Thermal correlation of the spin-½ transverse-field Ising ferromagnet on the comb at T = 4

The infinite comb has sites A and B in each cell (x). With a bare letter meaning cell 0, the bonds of type 1 are the translates of A–A(1); those of type 2 are the translates of A–B. Each site has Pauli matrices X, Y, Z, and H is the sum of −XᵢXⱼ over bonds of type 1, −2 XᵢXⱼ over bonds of type 2 and −3 Zᵢ over sites. Bound ⟨X₁X₂⟩, where spin 1 is on A and spin 2 is on B, in any equilibrium state at temperature T = 4 that has all of H's symmetries.

Bounds are rounded outwards (lower ones down, upper ones up), unless marked "about". Gaps come from the printed numbers.

In equilibrium no local operator a can lower the free energy, which gives the energy–entropy balance ⟨a†[H,a]⟩/T ≥ ⟨a†a⟩ ln(⟨a†a⟩/⟨aa†⟩). The right side is convex, and so at least its tangent (1 + t)⟨a†a⟩ − c⟨aa†⟩ whenever c ≥ eᵗ.

Number the nearby sites 3 = A(1), 4 = A(−1). Then [H, X₁] = −6iY₁ and [H, Z₁] = 2iY₁X₃ + 2iY₁X₄ + 4iY₁X₂, and so on. Symmetry, with complex conjugation, reduces the averages needed below to m₁ = ⟨X₁X₂⟩, m₂ = ⟨Y₁Y₂⟩, m₃ = ⟨Z₁Z₂⟩, m₄ = ⟨X₁X₃⟩, m₅ = ⟨X₂X₃⟩, m₆ = ⟨Z₂⟩, m₇ = ⟨Z₁⟩ and m₈ = ⟨Z₁X₂X₃⟩. Each inequality is scaled to whole numbers.

For a lower bound:
a = Z₂ − iX₁Y₂ + iY₁X₂ − Z₁ has ⟨a†a⟩ = 4 − 4m₁ − 4m₂ − 4m₃, ⟨aa†⟩ = 4 + 4m₁ + 4m₂ − 4m₃ and ⟨a†[H,a]⟩ = −16 + 16m₁ + 16m₂ + 16m₃ + 8m₄ − 8m₅, and with t = 1/8, c = 17/15 gives −119 + 391m₁ + 391m₂ + 119m₃ + 60m₄ − 60m₅ ≥ 0.
a = X₂ + iY₂ has ⟨a†a⟩ = 2 − 2m₆, ⟨aa†⟩ = 2 + 2m₆ and ⟨a†[H,a]⟩ = −12 + 4m₁ + 12m₆, and with t = −1, c = 3/8 gives −9 + 4m₁ + 15m₆ ≥ 0.
The positive operator (1 + X₂X₃)(1 − X₁X₃) gives 1 − m₁ − m₄ + m₅ ≥ 0.
Stationarity, ⟨[H, X₁Y₂]⟩ = 0, gives 3m₁ − 3m₂ − 2m₆ = 0.
Added with weights 1, 17, 60, 130, these make −212 + 789m₁ + m₂ + 119m₃ − 5m₆ ≥ 0. As no m exceeds 1 in size, m₁ ≥ 29/263, about 0.110.

For an upper bound:
a = X₂ + X₁ + X₁Z₂ + iY₁Z₂ has ⟨a†a⟩ = 4 + 2m₁ + 2m₂ − 2m₃ + 2m₆ − 2m₇, ⟨aa†⟩ = 4 + 2m₁ − 2m₂ + 2m₃ + 2m₆ + 2m₇ and ⟨a†[H,a]⟩ = −12 − 2m₁ − 6m₂ + 12m₃ + 4m₄ − 10m₆ + 18m₇, and with t = −1/4, c = 11/14 gives −40 − 6m₁ − 64m₂ + 85m₃ + 14m₄ − 34m₆ + 106m₇ ≥ 0.
a = Z₂ + iX₁Y₂ − iY₁X₂ − Z₁ has ⟨a†a⟩ = 4 + 4m₁ + 4m₂ − 4m₃, ⟨aa†⟩ = 4 − 4m₁ − 4m₂ − 4m₃ and ⟨a†[H,a]⟩ = 16 + 16m₁ + 16m₂ − 16m₃ + 8m₄ + 8m₅, and with t = 3/2, c = 9/2 gives 6 − 12m₁ − 12m₂ − 6m₃ + m₄ + m₅ ≥ 0.
a = X₂ − iY₂ − X₁Z₂ has ⟨a†a⟩ = 3 + 2m₁ + 2m₆, ⟨aa†⟩ = 3 − 2m₁ − 2m₆ and ⟨a†[H,a]⟩ = 20 + 14m₁ + 6m₂ + 16m₆ + 6m₇, and with t = 2, c = 15/2 gives 37 − 35m₁ + 3m₂ − 34m₆ + 3m₇ ≥ 0.
a = X₂ − iY₂ − X₁Z₂ + iY₁Z₂ has ⟨a†a⟩ = 4 + 2m₁ + 2m₂ + 2m₆ + 2m₇, ⟨aa†⟩ = 4 − 2m₁ − 2m₂ − 2m₆ − 2m₇ and ⟨a†[H,a]⟩ = 32 + 20m₁ + 12m₂ + 4m₄ + 16m₆ + 16m₇ − 4m₈, and with t = 2, c = 15/2 gives 26 − 16m₁ − 18m₂ + m₄ − 17m₆ − 17m₇ − m₈ ≥ 0.
Stationarity, ⟨[H, X₁Y₂]⟩ = 0, gives −3m₁ + 3m₂ + 2m₆ = 0.
Added with weights 2, 28, 5, 13, 227, these make 611 − 1412m₁ − 2m₂ + 2m₃ + 69m₄ + 28m₅ − 5m₆ + 6m₇ − 13m₈ ≥ 0. As no m exceeds 1 in size, m₁ ≤ 184/353, about 0.521.

Imposing this for every a on k connected sites, at 12 equally spaced t up to ±2.2, with stationarity and positive density matrices on k + 1 sites, is a semidefinite program. Gaps are relative to a 14-site cluster's uncertified 0.35.
k | shapes of k sites | unknown averages | m₁ ≥ | m₁ ≤ | gap | time
1 | 2 | 8 | −0.007 | 0.916 | 264% | 0.4 s
2 | 2 | 26 | 0.314 | 0.390 | 22% | 0.2 s
3 | 2 | 134 | 0.323 | 0.370 | 13% | 2 s

At k = 3, the range is [−0.942, 0.942] without the balance inequalities, [0.315, 0.510] with only the negative t, [0.245, 0.380] with only the positive t, and [0.319, 0.378] with four t up to ±1.8. Leaving out stationarity gives [0.264, 0.427]. At other temperatures, with the t spaced to suit, it is [0.119, 0.124] at T = 16, [0.216, 0.232] at T = 8, [0.350, 0.428] at T = 2 and [0.325, 0.392] at T = 1.